Klein–Gordon levels of a spinless particle in the Hulthén potential, from both sides

In the continuum in three dimensions (ħ = c = 1, unit mass), (E − V)²ψ = (1 − ∇²)ψ with V = −0.002/(e^(0.01r) − 1). The less singular solution is taken at r = 0. Bound the lowest positive E for ℓ = 0, ℓ = 1 and ℓ = 2. Errors are relative to the binding energy 1 − E.

Bounds are rounded outwards (lower ones down, upper ones up). Errors come from the printed numbers.

In each sector, and for any φ(r), completing a square gives 1 − ∇² ≥ M = 1 + φ′ + (2ℓ + 2)φ/r − φ². A solution needs (E − V)² ≥ M somewhere, and V ≤ 0, so E ≥ inf L with L = V + √M. From above, a trial energy E < 1 is at or above the level once ⟨(E − V)²⟩ ≥ 1 + ⟨p²⟩ in some state, so any reduced radial function u gives E ≤ ⟨V⟩ + √(1 + ⟨p²⟩ − ⟨V²⟩ + ⟨V⟩²). From a simple start, and with coefficients from convex optimization, each step adds the term that does best and can be rounded and proved in interval arithmetic, with near ties going to the shorter formula. A few of the others, picked by rank, are compared with it, using unrounded and uncertified optima. The tables give L at a few radii, the lower bound's error, and the time to round and prove it. Errors are measured from the middle of a validated node count's interval.

Take ℓ = 0. As V ≥ −0.2/r, N = ½ + √(0.25 − 0.04) ≈ 0.958258 gives E ≥ N/√(N² + 0.04) ≥ 0.97890 (4.9%).
1. With φ = 0.05/r + 0.202, M = 0.0475/r² + 0.3838/r + 0.959196 and L ≥ 0.97938, tightest at r ≈ 2.0 and ∞.
2. Adding 1/(20 + r) removes 83% of the error. That gain would be 96% as large with e^(−0.05r) and 47% with r/(2 + r). With φ = 0.0418/r + 0.1999 + 0.11/(20 + r), M = 0.04005276/r² + 0.38308836/r + 0.96003999 + 0.210804/(r(20 + r)) − 0.043978/(20 + r) − 0.1221/(20 + r)² and L ≥ 0.979808, tightest at r ≈ 4.5 and ∞.
3. Adding r/(400 + r²) removes 94% of the error. That gain would be 99.7% as large with r e^(−0.05r) and 51% with 1/(2 + r). With φ = 0.041743/r + 0.1995 + 0.0986/(20 + r) + 0.0702r/(400 + r²), φ′ + 2φ/r = 0.041743/r² + 0.399/r + 0.0986(40 + r)/(r(20 + r)²) + 0.0702(1200 + r²)/(400 + r²)² and L ≥ 0.9798897, tightest at r ≈ 2.8 and 10.
4. Adding e^(−0.5r) removes 37% of the error. That gain would be 93% as large with r/√(4 + r²) and 61% with r e^(−0.2r). With φ = 0.04175/r + 0.1995 + 0.0994/(20 + r) + 0.067r/(400 + r²) − 0.00018e^(−0.5r), φ′ + 2φ/r = 0.04175/r² + 0.399/r + 0.0994(40 + r)/(r(20 + r)²) + 0.067(1200 + r²)/(400 + r²)² + 0.00009(r − 4)e^(−0.5r)/r and L ≥ 0.9798915, tightest at r ≈ 2.7 and 8.9.
A node count gives 0.979894587 < E < 0.979894588.
step | L(0.9) | L(3) | L(6.2) | L(11) | L(20) | error | time
1 | 0.98056 | 0.97951 | 0.97984 | 0.98004 | 0.98016 | 2.6% | 50 ms
2 | 0.980427 | 0.979842 | 0.979826 | 0.979931 | 0.980099 | 0.43% | 0.2 s
3 | 0.9799307 | 0.9798898 | 0.9798929 | 0.9798900 | 0.9799349 | 0.024% | 0.3 s
4 | 0.9798925 | 0.9798918 | 0.9798923 | 0.9798930 | 0.9799441 | 0.015% | 0.4 s
u = r e^(−0.21r) has ⟨p²⟩ = 0.0441, ⟨V⟩ ≈ −0.0410119 and ⟨V²⟩ ≈ 0.0034456, so the root is about 1.0209488 and E ≤ 0.979937 (0.21%). u = r^0.96 e^(−0.205r) has ⟨p²⟩ ≈ 0.045679348, ⟨V⟩ ≈ −0.041720201 and ⟨V²⟩ ≈ 0.003722839, so the root is about 1.021614939 and E ≤ 0.97989474 (0.00076%). The Schrödinger level, near 0.98099 with its rest mass, is too high by about 5.4%.

Take ℓ = 1. As V ≥ −0.2/r, N = ½ + √(2.25 − 0.04) ≈ 1.98661 gives E ≥ N/√(N² + 0.04) ≥ 0.99497 (24%).
1. With φ = 0.15/r + 0.0927, M = 0.4275/r² + 0.34299/r + 0.99140671 and L ≥ 0.99569, tightest at r ≈ 14 and ∞.
2. Adding r/(100 + r) removes 87% of the error. That gain would be 97% as large with e^(−0.01r). With φ = 0.0134/r + 0.102 − 0.0116r/(100 + r), M = 0.04002044/r² + 0.4052664/r + 0.989596 − 0.05768912/(100 + r) + 0.0023664r/(100 + r) + 0.0116r/(100 + r)² − 0.00013456r²/(100 + r)² and L ≥ 0.995897, tightest at r ≈ 21.
3. Adding r e^(−0.01r) removes 99% of the error. That gain would be 99.6% as large with e^(−0.02r). With φ = 0.0134/r + 0.10018 − 0.0101r/(100 + r) + 0.0000814r e^(−0.01r), φ′ + 4φ/r = 0.0402/r² + 0.40072/r − 0.0404(125 + r)/(100 + r)² + 0.000000814(500 − r)e^(−0.01r) and L ≥ 0.99592898, tightest at r ≈ 11 and 30.
A node count gives 0.9959292324 < E < 0.9959292325.
step | L(6) | L(14) | L(23) | L(36) | L(60) | error | time
1 | 0.99744 | 0.99569 | 0.99582 | 0.99602 | 0.99619 | 5.9% | 60 ms
2 | 0.996174 | 0.995920 | 0.995899 | 0.995934 | 0.996014 | 0.79% | 0.1 s
3 | 0.99592968 | 0.99592903 | 0.99592907 | 0.99592909 | 0.99593328 | 0.0062% | 0.2 s
u = r² e^(−0.1r) has ⟨p²⟩ = 0.01, ⟨V⟩ ≈ −0.009041594 and ⟨V²⟩ ≈ 0.000114918, so the root is about 1.004971060 and E ≤ 0.99592947 (0.0058%). u = r^1.99 e^(−0.0999r) has ⟨p²⟩ ≈ 0.0100806482, ⟨V⟩ ≈ −0.0090816705 and ⟨V²⟩ ≈ 0.0001161376, so the root is about 1.0050109389 and E ≤ 0.995929269 (0.00090%).

Take ℓ = 2. As V ≥ −0.2/r, N = ½ + √(6.25 − 0.04) ≈ 2.99199 gives E ≥ N/√(N² + 0.04) ≥ 0.99777 (70%).
1. With φ = 0.5/r + 0.054, M = 2.25/r² + 0.27/r + 0.997084 and L ≥ 0.99853, tightest at r ≈ 35 and ∞.
2. Adding r e^(−0.02r) removes 89% of the error. That gain would be 99.8% as large with 1/(200 + r). With φ = 0.16/r + 0.0515 + 0.000572r e^(−0.02r), M = 0.7744/r² + 0.29252/r + 0.99734775 + 0.00382096e^(−0.02r) − 0.000070356r e^(−0.02r) − 0.000000327184r²e^(−0.04r) and L ≥ 0.998669, tightest at r ≈ 21 and 53.
3. Adding r e^(−0.005r) removes 50% of the error. That gain would be about as large with r/(40000 + r²). With φ = 0.2/r + 0.0514 + 0.0004r e^(−0.02r) + 0.000078r e^(−0.005r), φ′ + 6φ/r = 1/r² + 0.3084/r + 0.000008(350 − r)e^(−0.02r) + 0.00000039(1400 − r)e^(−0.005r) and L ≥ 0.9986773, tightest at r ≈ 26 and 66.
A node count gives 0.9986857072 < E < 0.9986857073.
step | L(20) | L(33) | L(51) | L(74) | L(100) | error | time
1 | 0.99904 | 0.99854 | 0.99861 | 0.99875 | 0.99884 | 12% | 50 ms
2 | 0.998672 | 0.998679 | 0.998670 | 0.998692 | 0.998764 | 1.3% | 0.1 s
3 | 0.9987012 | 0.9986817 | 0.9986810 | 0.9986786 | 0.9986982 | 0.64% | 0.2 s
u = r³ e^(−0.066r) has ⟨p²⟩ = 0.004356, ⟨V⟩ ≈ −0.003487784 and ⟨V²⟩ ≈ 0.000015928, so the root is about 1.002173756 and E ≤ 0.99868598 (0.021%). u = r^2.96 e^(−0.0647r) has ⟨p²⟩ ≈ 0.0043001474, ⟨V⟩ ≈ −0.0034601336 and ⟨V²⟩ ≈ 0.0000157472, so the root is about 1.0021458840 and E ≤ 0.998685751 (0.0033%).

Without the node counts, the best bounds above put the steps from one of these levels to the next between 0.0160342 and 0.0160378, and between 0.0027480 and 0.0027568.